H₄³⁺ as a regular tetrahedron: a lower bound from the local energy of a combination of Slater functions

An electron moves around these fixed nuclei, with positions (x, y, z) in bohr:
  1: charge 1 at (0.9, 0, 0.64)
  2: charge 1 at (0, 0.9, −0.64)
  3: charge 1 at (0, −0.9, −0.64)
  4: charge 1 at (−0.9, 0, 0.64)
E is the ground-state energy. In atomic units, without the constant repulsion between the nuclei, H = −∇²/2 + V, where V is the sum over the nuclei of −(charge)/(distance from the nucleus). Write Δ for ∇².
A variational calculation with many Gaussians gives E ≈ −2.5156 (computed). The task is to prove a lower bound without a basis set.

Terms that are alike share a coefficient, and are written as sums:
  Σ is over all the nuclei
  Σ_K is over the pairs (1, 2), (1, 3), (1, 4), (2, 3), (2, 4) and (3, 4), 1.8 apart
  Σ_T is over the triples (1, 2, 3), (1, 2, 4), (1, 3, 4) and (2, 3, 4)
Inside a sum, a, b and d are the electron's distances from the first, second and third nucleus. So |∇a| = 1 and Δa = 2/a, and c = ∇a·∇b is the cosine of the angle between the directions to the two nuclei. Also r² = x² + y² + z².

For a positive function P, which may have cusps but no kink across a surface, the local energy of φ = P is
  W = Hφ/φ = V − ΔP/(2P).
For any state ψ, integration by parts gives ⟨ψ|H − W|ψ⟩ = ∫|∇ψ − ψ∇φ/φ|²/2 ≥ 0, so E ≥ inf W (Barta's inequality). If P is a linear combination of fixed functions, W ≥ a given bound is one linear constraint on the coefficients for each point, so the best bound comes from linear programs, and needs no integrals. Only a few constraints are active. Adding a multiple of f to P changes W at the rate ((V − W)f − Δf/2)/P. The sum of these rates, weighted by the active constraints' Lagrange multipliers, is the rate at which the best bound starts to change, so it gives the coefficient's sign. The exception is an f that outgrows P far away, as a negative coefficient would then make P negative. Limits are for ε → 0⁺. Where W diverges, the constraint is that its leading coefficient is not negative, and the rates are those of that coefficient. The rates use the printed coefficients. Multipliers and optimized values are only computed. The multipliers add up to 1, apart from those where W diverges, and negligible ones are left out. “Proved” means that P > 0 and W ≥ the bound were verified for all configurations by interval arithmetic on boxes, with 1/r as a coordinate far away, and with each pole bounded through its coefficient. Proved bounds are rounded down, and the gaps and their percentages come from the bounds and E as printed.

Far away, W tends to −k²/2 if P falls off as exp(−kr), so the bound can only approach E if k ≤ √(−2E) ≈ 2.24. Start with equal orbitals on all the nuclei, P = Σ(exp(−2.1a)). At a nucleus, W has a pole with coefficient 2.1/P minus the charge. For one nucleus of each kind:
  nucleus 1: P ≈ 1.068, coefficient 0.966
No pole is negative, and E ≥ −3.93 is proved, which leaves a gap of 1.4 to the computed E. W is lowest at (0, 0, 0), 1.1 from nuclei 1, 2, 3 and 4, which is constraint (1).

Each new term comes from a scan of simple ones, with exponents and constants sized from the variational calculation. Every candidate in turn is added, with all the coefficients roughly optimized, and is set aside if that fails or makes them very large. One of the rest is picked by how close its bound comes to the computed E, with a penalty for a long formula. The other candidates shown are sampled afterwards, favouring those that gain, but leaving out any that beat it or nearly tie. Pairs of the candidates shown are tried too, though some may be skipped. A pair is kept only if it looks clearly better than those tried that include the term picked and have no tiny coefficient. The search also tries dropping a term that it added earlier. These tries are reported only when they are adopted.

Round 1. About 30 candidates are tried for a term βf, including these:
  f = Σ_K(exp(−1.05a − 1.05b)), Δf = Σ_K((−2.1/a − 2.1/b + 2.205(1 + c)) exp(−1.05a − 1.05b)).
  f = Σ_T(exp(−0.7a − 0.7b − 0.7d)).
  f = Σ(exp(−6a)), Δf = Σ((36 − 12/a) exp(−6a)).
  f = Σ(exp(−2.1a)/(3 + a)), Δf = Σ((−4.2/(a(3 + a)) + 4.41/(3 + a) − 2/(a(3 + a)²) + 4.2/(3 + a)² + 2/(3 + a)³) exp(−2.1a)).
  f = Σ_K(ab exp(−1.05a − 1.05b)), Δf = Σ_K((2a/b + 2b/a − 2.1a(2 + c) − 2.1b(2 + c) + 2c + 2.205ab(1 + c)) exp(−1.05a − 1.05b)). It outgrows P far away, so β ≥ 0.
  f = Σ_K(exp(−3a − 3b)), Δf = Σ_K((−6/a − 6/b + 18 + 18c) exp(−3a − 3b)).
  f = Σ(exp(−3a)), Δf = Σ((9 − 6/a) exp(−3a)).
With all the coefficients optimized again:
  f | rate at (1) | best β | bound
  Σ_K(exp(−1.05a − 1.05b)) | 2.2 | 4.0 | −2.70
  Σ_T(exp(−0.7a − 0.7b − 0.7d)) | 2.0 | 4.8 | −2.72
  Σ(exp(−6a)) | −0.17 | −0.21 | −3.89
  Σ(exp(−2.1a)/(3 + a)) | −0.085 | −2.2 | −3.51
  Σ_K(ab exp(−1.05a − 1.05b)) | 2.5 | 0.55 | −3.26
  Σ_K(exp(−3a − 3b)) | −0.0053 | −4.3 | −3.90
  Σ(exp(−3a)) | −0.55 | −0.52 | −3.57
Keep Σ_K(exp(−1.05a − 1.05b)), so that P = Σ(exp(−2.1a)) + β Σ_K(exp(−1.05a − 1.05b)).
With β = 4, E ≥ −2.701 is proved, which leaves a gap of 0.19.
At the optimum, the active constraints are:
  (1) (1.4, 0, −1), 1.7 from nuclei 1, 2 and 3: multiplier 0.6
  (2) (1.8, 0, 1.2), 1.1 from nucleus 1: multiplier 0.4

Round 2. About 30 candidates are tried for a term γf, including these:
  f = Σ_K(exp(−2.1a − 1.05b) + exp(−1.05a − 2.1b)), Δf = Σ_K((−4.2/a − 2.1/b + 1.1025(5 + 4c)) exp(−2.1a − 1.05b) + (−2.1/a − 4.2/b + 1.1025(5 + 4c)) exp(−1.05a − 2.1b)).
  f = Σ(exp(−3a)).
  f = r² exp(−2.1√(3 + r²)), Δf = (6 + 4.41r⁴/(3 + r²) + 2.1r⁴/((3 + r²)√(3 + r²)) − 14.7r²/√(3 + r²)) exp(−2.1√(3 + r²)). It outgrows P far away, so γ ≥ 0.
  f = Σ(a² exp(−3a)), Δf = Σ((6 − 18a + 9a²) exp(−3a)).
  f = exp(−2.1√(3 + r²)), Δf = (4.41r²/(3 + r²) + 2.1r²/((3 + r²)√(3 + r²)) − 6.3/√(3 + r²)) exp(−2.1√(3 + r²)).
  f = Σ_K((a − b) exp(−2.1a) + (b − a) exp(−2.1b)), Δf = Σ_K((2/a − 4.2(a − b)/a − 2/b + 4.2(c − 1) + 4.41(a − b)) exp(−2.1a) + (−2/a + 2/b − 4.2(b − a)/b + 4.2(c − 1) + 4.41(b − a)) exp(−2.1b)).
  f = Σ_K(exp(−1.05a − 1.05b)/(a + b)), Δf = Σ_K((−2.1/(a(a + b)) − 2.1/(b(a + b)) + 2.205(1 + c)/(a + b) − 2/(a(a + b)²) − 2/(b(a + b)²) + 4.2(1 + c)/(a + b)² + 4(1 + c)/(a + b)³) exp(−1.05a − 1.05b)).
With all the coefficients optimized again:
  f | rates at (1), (2) | weighted sum | best γ | bound
  Σ_K(exp(−2.1a − 1.05b) + exp(−1.05a − 2.1b)) | −0.094, −0.11 | −0.10 | −1.6 | −2.587
  Σ(exp(−3a)) | −0.075, −0.12 | −0.093 | −0.42 | −2.665
  r² exp(−2.1√(3 + r²)) | 0.043, 0.040 | 0.042 | 1.3 | −2.679
  Σ(a² exp(−3a)) | 0.030, 0.23 | 0.11 | 0.83 | −2.669
  exp(−2.1√(3 + r²)) | 0.0065, 0.0017 | 0.0046 | 30 | −2.584
  Σ_K((a − b) exp(−2.1a) + (b − a) exp(−2.1b)) | 0.47, −0.98 | −0.11 | −0.069 | −2.698
  Σ_K(exp(−1.05a − 1.05b)/(a + b)) | −0.039, −0.047 | −0.042 | −4.0 | −2.614
Keep exp(−2.1√(3 + r²)), so that P = Σ(exp(−2.1a)) + β Σ_K(exp(−1.05a − 1.05b)) + γ exp(−2.1√(3 + r²)).
With γ = 30 and β = 1.5, E ≥ −2.585 is proved, which leaves a gap of 0.069.
At the optimum, the active constraint is:
  (1) (0.7, 0.6, 0.9), 0.68 from nucleus 1: multiplier 1

Round 3. About 30 candidates are tried for a term δf, including these:
  f = Σ_K(ab exp(−1.05a − 1.05b)). It outgrows P far away, so δ ≥ 0.
  f = Σ(exp(−2.1a)/(3 + a)).
  f = Σ_K((a − b) exp(−2.1a) + (b − a) exp(−2.1b)).
  f = Σ_K((a − b)² exp(−1.05a − 1.05b)), Δf = Σ_K((4(a − b)/a − 2.1(a − b)²/a − 4(a − b)/b − 2.1(a − b)²/b + 4(1 − c) + 2.205(1 + c)(a − b)²) exp(−1.05a − 1.05b)).
  f = Σ(a exp(−3a)), Δf = Σ((2/a − 12 + 9a) exp(−3a)).
  f = Σ(a³ exp(−2.1a)), Δf = Σ((12a − 16.8a² + 4.41a³) exp(−2.1a)). It outgrows P far away, so δ ≥ 0.
With all the coefficients optimized again:
  f | rate at (1) | best δ | bound
  Σ_K(ab exp(−1.05a − 1.05b)) | 0.054 | 0.17 | −2.580
  Σ(exp(−2.1a)/(3 + a)) | −0.015 | −1.8 | −2.539
  Σ_K((a − b) exp(−2.1a) + (b − a) exp(−2.1b)) | 0.24 | 0.063 | −2.560
  Σ_K((a − b)² exp(−1.05a − 1.05b)) | 0.097 | 0.61 | −2.558
  Σ(a exp(−3a)) | 0.10 | 0.45 | −2.548
  Σ(a³ exp(−2.1a)) | −0.21 | no gain (meaning under about 1% of what is left to gain)
Keep Σ(exp(−2.1a)/(3 + a)), so that P = Σ(exp(−2.1a)) + β Σ_K(exp(−1.05a − 1.05b)) + γ exp(−2.1√(3 + r²)) + δ Σ(exp(−2.1a)/(3 + a)).
With δ = −1.78, γ = 12.4 and β = 0.89, E ≥ −2.54 is proved, which leaves a gap of 0.024.
At the optimum, the active constraints are:
  (1) (0.56, 0.6, 0.83), 0.72 from nucleus 1: multiplier 1
  (2) (0.9 + ε, 0, 0.64), on nucleus 1: the coefficient of 1/ε in W, multiplier 0.15

Round 4. So far k = 2.1. Try other values in P = Σ(exp(−ka)) + β Σ_K(exp(−0.5ka − 0.5kb)) + γ exp(−k√(3 + r²)) + δ Σ(exp(−ka)/(3 + a)), optimizing the coefficients for each:
  k = 1.6: set aside (meaning that the optimization failed, or made a coefficient far larger)
  k = 1.7: set aside
  k = 1.9: set aside
  k = 2.1: −2.5390
  k = 2.2: −2.5921
So k stays at 2.1.

Round 5. About 25 candidates are tried for a term ηf, including these:
  f = Σ_K(exp(−1.5a − 1.5b)), Δf = Σ_K((−3/a − 3/b + 4.5 + 4.5c) exp(−1.5a − 1.5b)).
  f = Σ_T(exp(−0.7a − 0.7b − 0.7d)).
  f = Σ(exp(−6a)).
  f = Σ(a² exp(−3a)).
  f = Σ_K((a − b)² exp(−1.05a − 1.05b)).
  f = Σ(a exp(−3a)).
  f = Σ(exp(−2.1a)/(1 + a)), Δf = Σ((−4.2/(a(1 + a)) + 4.41/(1 + a) − 2/(a(1 + a)²) + 4.2/(1 + a)² + 2/(1 + a)³) exp(−2.1a)).
With all the coefficients optimized again:
  f | rates at (1), (2) | weighted sum | best η | bound
  Σ_K(exp(−1.5a − 1.5b)) | −0.045, 0.081 | −0.033 | −0.52 | −2.5295
  Σ_T(exp(−0.7a − 0.7b − 0.7d)) | −0.0019, −0.088 | −0.015 | −0.34 | −2.5350
  Σ(exp(−6a)) | −0.24, 4.6 | 0.45 | 0.015 | −2.5332
  Σ(a² exp(−3a)) | 0.11, −0.040 | 0.10 | 0.066 | −2.5329
  Σ_K((a − b)² exp(−1.05a − 1.05b)) | −0.17, 1.6 | 0.07 | 0.19 | −2.5310
  Σ(a exp(−3a)) | 0.10, −0.95 | −0.043 | −0.085 | −2.5349
  Σ(exp(−2.1a)/(1 + a)) | −0.245, 1.93 | 0.045 | 0.12 | −2.5334
Keep Σ_K(exp(−1.5a − 1.5b)), so that P = Σ(exp(−2.1a)) + β Σ_K(exp(−1.05a − 1.05b)) + γ exp(−2.1√(3 + r²)) + δ Σ(exp(−2.1a)/(3 + a)) + η Σ_K(exp(−1.5a − 1.5b)).
With η = −0.5, δ = −1.64, γ = 11.4 and β = 1.65, E ≥ −2.5299 is proved, which leaves a gap of 0.014.

In all, P = Σ(exp(−2.1a)) + 1.65 Σ_K(exp(−1.05a − 1.05b)) + 11.4 exp(−2.1√(3 + r²)) − 1.64 Σ(exp(−2.1a)/(3 + a)) − 0.5 Σ_K(exp(−1.5a − 1.5b))
gives E ≥ −2.5299. The gap is 0.57% of the binding energy, −E.